Frustration among twelve commuting Pauli strings on five qubits

Each site has a spin ½ with Pauli matrices X, Y, Z, and a string is a product of these. Using the relations among its commuting terms, find the lowest eigenvalue E₀ of
  (a) H = Z₁Z₂ + Z₁Z₃ − 2Z₂Z₃ − Y₄Y₅ + Z₁X₄X₅ − Z₂X₄X₅ − 2Z₂Z₄Z₅ + 2Z₃X₄X₅ − 2Z₃Z₄Z₅ − 2X₁X₂X₃Y₄ + 2Y₁Y₂X₃Y₅ − Z₁Z₃Y₄Y₅
  (b) H = −2X₁Z₂ + X₁Y₃ − Z₂Y₃ − X₄Y₅ + X₁Z₄X₅ + X₁Y₄Z₅ − Z₂Y₄Z₅ + Y₃Z₄X₅ − 2Z₁Y₂Z₃X₄ + 2Y₁X₂Z₃X₄ − 2Z₁X₂X₃Y₅ − 2Y₁Y₂Z₃Z₄Z₅
  (c) H = 4X₁Z₂ − 4X₁X₃ + 3Z₂X₃ − 2Y₄Y₅ − 3X₁Z₄Z₅ + 5Z₂X₄X₅ − 3Z₂Z₄Z₅ + 4X₃X₄X₅ − 5Y₁Y₂Y₃Y₅ − 3Y₁X₂Z₃Y₅ − 3Z₁Y₂Z₃Y₅ − 2X₁Z₂Y₄Y₅
  (d) H = −X₁Z₂ − X₁Z₃ + 2Z₂Z₃ − Y₄Y₅ − X₁X₄Z₅ + 2Z₂Z₄X₅ − 2Z₃X₄Z₅ + 2Z₁Y₂Y₃Y₄ − 2Y₁Y₂X₃Y₄ − 2Y₁X₂Y₃Y₅ − 2X₁Z₂Y₄Y₅ − X₁Z₃Y₄Y₅

(a) Give each string the sign that H favours: g₁ = −Z₁Z₂, g₂ = −Z₁Z₃, g₃ = Z₂Z₃, g₄ = Y₄Y₅, g₅ = −Z₁X₄X₅, g₆ = Z₂X₄X₅, g₇ = Z₂Z₄Z₅, g₈ = −Z₃X₄X₅, g₉ = Z₃Z₄Z₅, g₁₀ = X₁X₂X₃Y₄, g₁₁ = −Y₁Y₂X₃Y₅, g₁₂ = Z₁Z₃Y₄Y₅. With the projectors uₖ = (1 − gₖ)/2,
  H = −18 + 2u₁ + 2u₂ + 4u₃ + 2u₄ + 2u₅ + 2u₆ + 4u₇ + 4u₈ + 4u₉ + 4u₁₀ + 4u₁₁ + 2u₁₂.

Where a product is −1, at least one factor is −1. Among the frustrated products are
  g₂g₅g₈ = (Z₃X₄X₅)(−Z₃X₄X₅) = −1, so u₂ + u₅ + u₈ ≥ 1
  g₄g₆g₇ = (−Z₂Z₄Z₅)(Z₂Z₄Z₅) = −1, so u₄ + u₆ + u₇ ≥ 1
  g₁g₇g₈g₁₂ = (−Z₁Z₄Z₅)(−Z₃X₄X₅)(Z₁Z₃Y₄Y₅) = (−Z₁Z₃Y₄Y₅)(Z₁Z₃Y₄Y₅) = −1, so u₁ + u₇ + u₈ + u₁₂ ≥ 1
With weights 2, 2 and 2 they add up to 2u₁ + 2u₂ + 2u₄ + 2u₅ + 2u₆ + 4u₇ + 4u₈ + 2u₁₂ ≥ 6. No coefficient exceeds H's, so E₀ ≥ −18 + 6 = −12.

The strings g₁, g₂, g₄, g₅ and g₁₀ are independent, so some state has g₁ = g₂ = g₅ = g₁₀ = 1, g₄ = −1. In it
  g₃ = g₁g₂ = 1
  g₆ = g₁g₅ = 1
  g₇ = −g₁g₄g₅ = 1
  g₈ = −g₂g₅ = −1
  g₉ = −g₂g₄g₅ = 1
  g₁₁ = −g₁g₄g₁₀ = 1
  g₁₂ = −g₂g₄ = 1
It pays for g₄ and g₈, and has energy −18 + 2 + 4 = −12. The bounds meet, so E₀ = −12.

(b) Let g₁ = X₁Z₂, g₂ = −X₁Y₃, g₃ = Z₂Y₃, g₄ = X₄Y₅, g₅ = −X₁Z₄X₅, g₆ = −X₁Y₄Z₅, g₇ = Z₂Y₄Z₅, g₈ = −Y₃Z₄X₅, g₉ = Z₁Y₂Z₃X₄, g₁₀ = −Y₁X₂Z₃X₄, g₁₁ = Z₁X₂X₃Y₅, g₁₂ = Y₁Y₂Z₃Z₄Z₅. Then
  H = −17 + 4u₁ + 2u₂ + 2u₃ + 2u₄ + 2u₅ + 2u₆ + 2u₇ + 2u₈ + 4u₉ + 4u₁₀ + 4u₁₁ + 4u₁₂.

Among the frustrated products are
  g₁g₂g₃ = (−Z₂Y₃)(Z₂Y₃) = −1, so u₁ + u₂ + u₃ ≥ 1
  g₄g₅g₆ = (X₁Y₄Z₅)(−X₁Y₄Z₅) = −1, so u₄ + u₅ + u₆ ≥ 1
  g₇g₁₀g₁₂ = (−Y₁Y₂Z₃Z₄Z₅)(Y₁Y₂Z₃Z₄Z₅) = −1, so u₇ + u₁₀ + u₁₂ ≥ 1
  g₁g₈g₁₁g₁₂ = (−X₁Z₂Y₃Z₄X₅)(Z₁X₂X₃Y₅)(Y₁Y₂Z₃Z₄Z₅) = (−Y₁Y₂Z₃Z₄Z₅)(Y₁Y₂Z₃Z₄Z₅) = −1, so u₁ + u₈ + u₁₁ + u₁₂ ≥ 1
With weights 2, 2, 2 and 2 they add up to 4u₁ + 2u₂ + 2u₃ + 2u₄ + 2u₅ + 2u₆ + 2u₇ + 2u₈ + 2u₁₀ + 2u₁₁ + 4u₁₂ ≥ 8, so E₀ ≥ −17 + 8 = −9.

The strings g₁, g₂, g₄, g₅ and g₉ are independent, so some state has g₁ = g₂ = g₅ = g₉ = 1, g₄ = −1. In it
  g₃ = −g₁g₂ = −1
  g₆ = −g₄g₅ = 1
  g₇ = g₁g₄g₅ = −1
  g₈ = −g₂g₅ = −1
  g₁₀ = g₁g₉ = 1
  g₁₁ = −g₁g₂g₄g₉ = 1
  g₁₂ = −g₄g₅g₉ = 1
It pays for g₃, g₄, g₇ and g₈, and has energy −17 + 2 + 2 + 2 + 2 = −9. The bounds meet, so E₀ = −9.

(c) Let g₁ = −X₁Z₂, g₂ = X₁X₃, g₃ = −Z₂X₃, g₄ = Y₄Y₅, g₅ = X₁Z₄Z₅, g₆ = −Z₂X₄X₅, g₇ = Z₂Z₄Z₅, g₈ = −X₃X₄X₅, g₉ = Y₁Y₂Y₃Y₅, g₁₀ = Y₁X₂Z₃Y₅, g₁₁ = Z₁Y₂Z₃Y₅, g₁₂ = X₁Z₂Y₄Y₅. Then
  H = −41 + 8u₁ + 8u₂ + 6u₃ + 4u₄ + 6u₅ + 10u₆ + 6u₇ + 8u₈ + 10u₉ + 6u₁₀ + 6u₁₁ + 4u₁₂.

Among the frustrated products are
  g₁g₄g₁₂ = (−X₁Z₂Y₄Y₅)(X₁Z₂Y₄Y₅) = −1, so u₁ + u₄ + u₁₂ ≥ 1
  g₁g₅g₇ = (−Z₂Z₄Z₅)(Z₂Z₄Z₅) = −1, so u₁ + u₅ + u₇ ≥ 1
  g₂g₉g₁₁ = (−Z₁Y₂Z₃Y₅)(Z₁Y₂Z₃Y₅) = −1, so u₂ + u₉ + u₁₁ ≥ 1
  g₃g₆g₈ = (X₃X₄X₅)(−X₃X₄X₅) = −1, so u₃ + u₆ + u₈ ≥ 1
  g₃g₉g₁₀ = (−Y₁X₂Z₃Y₅)(Y₁X₂Z₃Y₅) = −1, so u₃ + u₉ + u₁₀ ≥ 1
With weights 4, 4, 6, 2 and 4 they add up to 8u₁ + 6u₂ + 6u₃ + 4u₄ + 4u₅ + 2u₆ + 4u₇ + 2u₈ + 10u₉ + 4u₁₀ + 6u₁₁ + 4u₁₂ ≥ 20, so E₀ ≥ −41 + 20 = −21.

The strings g₁, g₂, g₄, g₅ and g₉ are independent, so some state has g₁ = −1, g₂ = g₄ = g₅ = g₉ = 1. In it
  g₃ = g₁g₂ = −1
  g₆ = −g₁g₄g₅ = 1
  g₇ = −g₁g₅ = 1
  g₈ = g₂g₄g₅ = 1
  g₁₀ = −g₁g₂g₉ = 1
  g₁₁ = −g₂g₉ = −1
  g₁₂ = −g₁g₄ = 1
It pays for g₁, g₃ and g₁₁, and has energy −41 + 8 + 6 + 6 = −21. The bounds meet, so E₀ = −21.

(d) Let g₁ = X₁Z₂, g₂ = X₁Z₃, g₃ = −Z₂Z₃, g₄ = Y₄Y₅, g₅ = X₁X₄Z₅, g₆ = −Z₂Z₄X₅, g₇ = Z₃X₄Z₅, g₈ = −Z₁Y₂Y₃Y₄, g₉ = Y₁Y₂X₃Y₄, g₁₀ = Y₁X₂Y₃Y₅, g₁₁ = X₁Z₂Y₄Y₅, g₁₂ = X₁Z₃Y₄Y₅. Then
  H = −19 + 2u₁ + 2u₂ + 4u₃ + 2u₄ + 2u₅ + 4u₆ + 4u₇ + 4u₈ + 4u₉ + 4u₁₀ + 4u₁₁ + 2u₁₂.

Among the frustrated products are
  g₁g₂g₃ = (Z₂Z₃)(−Z₂Z₃) = −1, so u₁ + u₂ + u₃ ≥ 1
  g₃g₁₁g₁₂ = (−X₁Z₃Y₄Y₅)(X₁Z₃Y₄Y₅) = −1, so u₃ + u₁₁ + u₁₂ ≥ 1
  g₅g₆g₁₁ = (−X₁Z₂Y₄Y₅)(X₁Z₂Y₄Y₅) = −1, so u₅ + u₆ + u₁₁ ≥ 1
  g₆g₇g₉g₁₀ = (−Z₂Z₃Y₄Y₅)(Y₁Y₂X₃Y₄)(Y₁X₂Y₃Y₅) = (−Y₁X₂Y₃Y₅)(Y₁X₂Y₃Y₅) = −1, so u₆ + u₇ + u₉ + u₁₀ ≥ 1
With weights 2, 2, 2 and 2 they add up to 2u₁ + 2u₂ + 4u₃ + 2u₅ + 4u₆ + 2u₇ + 2u₉ + 2u₁₀ + 4u₁₁ + 2u₁₂ ≥ 8, so E₀ ≥ −19 + 8 = −11.

The strings g₁, g₂, g₄, g₅ and g₈ are independent, so some state has g₁ = g₂ = g₄ = g₅ = g₈ = 1. In it
  g₃ = −g₁g₂ = −1
  g₆ = −g₁g₄g₅ = −1
  g₇ = g₂g₅ = 1
  g₉ = g₂g₈ = 1
  g₁₀ = g₁g₄g₈ = 1
  g₁₁ = g₁g₄ = 1
  g₁₂ = g₂g₄ = 1
It pays for g₃ and g₆, and has energy −19 + 4 + 4 = −11. The bounds meet, so E₀ = −11.